How much frustration a ferromagnet on the line graph of the ruby lattice survives, J = (−1, −0.25, J₃, −1)

Spins 1/2 sit on the infinite line graph of the ruby lattice (a site on each of its bonds, with two sites joined if those bonds meet). Its 2D cell has twelve sites (A1 to A6, B1 to B6), and B5(−1,0) is B5 shifted by (−1,0) cells. Each cell's 36 bonds form four symmetry classes:
class 1, J₁ = −1: A1–B1, A1–B2, A2–B5(−1,0), A2–B6, A3–B1, A3–B2, A4–B3, A4–B4(0,1), A5–B3(0,−1), A5–B4, A6–B5, A6–B6(1,0) (making squares)
class 2, J₂ = −0.25: A1–B3, A1–B6, A2–B1, A2–B3(−1,0), A3–B4, A3–B5, A4–B2, A4–B6(0,1), A5–B1, A5–B5(0,−1), A6–B2, A6–B4(1,0) (making dodecagons)
class 3, J₃ > 0: A1–A2, A1–A4, A2–A5(−1,1), A3–A5, A3–A6, A4–A6(−1,1) (making hexagons)
class 4, J₄ = −1: B1–B4, B1–B6, B2–B3, B2–B5, B3–B5, B4–B6 (making triangles)
H = Σ J Sᵢ·Sⱼ counts each bond once, with ħ = 1. Bound J₃*, the largest J₃ at which the fully polarized state is a ground state.

Bounds are rounded outwards (lower ones down, upper ones up), and a tiny safety margin can shift even round values. Gaps come from the printed bounds.

Let p₁, p₂, p₃, p₄ average the singlet projector Π = 1/4 − S·S by class. A cell's energy exceeds the polarized state's by 12p₁ + 3p₂ − 6J₃p₃ + 6p₄. Three spins obey aΠ₁₂ + bΠ₂₃ ≥ Π₁₃/(1/a + 1/b) for a, b > 0, like conductances in series. The path A1–B6–A2 spans a class-3 bond. Sharing each ferromagnetic coupling among that path's symmetry copies gives 2 to its one class-1 bond and 1/2 to its one class-2 bond. So J₃* ≥ 1/(1/2 + 2) = 2/5.

To test a magnon, tilt the spins by small angles proportional to u = 1, 1, −1, −4, 4, −1, 1, −1, −2, 2, −1, 1 on A1, A2, A3, A4, A5, A6, B1, B2, B3, B4, B5, B6, changing sign with each step along the second axis. A bond's Π is then proportional to (Δu)², and by class Σ(Δu)² is 8 × 2² = 32, 8 × 3² = 72, 4 × 5² = 100 and 4 × 1² = 4. So J₃* ≤ (32 + 0.25 × 72 + 4)/100 = 27/50 = 0.54.

This optimized state lies below the polarized one for J₃ over its entry, by interval arithmetic.
state | J₃* ≤
one magnon, with Bloch phases (0°, 180°) per cell | 0.539
A search for compact bound states of two, three or four magnons found none that beats one magnon.

Spread the coefficients of 12p₁ + 3p₂ − 6J₃p₃ + 6p₄ over a cluster to make an operator W, perhaps with added terms whose weights cancel over equivalent places. If W ≥ 0, then summing its symmetry copies shows that no state lies below the polarized one, so J₃* ≥ J₃. Here is one of 12 clusters tried with tuned weights, the best trade-off of bound and simplicity in its size range:
I, B1 with two of its six neighbours and two further sites: B1, B4, B6, A4(0,−1), A6(−1,0)
The table has the best J₃ at which a search by Newton's method certified each, to 0.001, with the number of free weights in brackets.
cluster | sites | equal weights | tuned weights | added pair terms | added four-site terms | gap relative to 0.539 | seconds
I | 5 | 0.499 | 0.538 (1) | none free | none free | 0.19% | 0.1

At J₃ = 0.53, number the sites of I from 1 to 5 and share out these weights evenly:
Π, class 1, total 12: 12 over 2–4, 3–5
Π, class 2, total 3: 3 over 2–5, 3–4
Π, class 3, total −3.18: −3.18 over 4–5
Π, class 4, total 6: 0.1 over 1–2, 1–3; 5.9 over 2–3
Interval Cholesky factorization proves W ≥ 0.044 outside the polarized multiplet, where it vanishes, so J₃* ≥ 0.53. The table's 0.538 comes from a separate certificate at that J₃, with the weights tuned to seven decimals.

The best lower bound is the table's entry for I with tuned weights, whose certificate isn't printed. So 0.538 ≤ J₃* ≤ 0.539. The two sides are only 0.001 apart.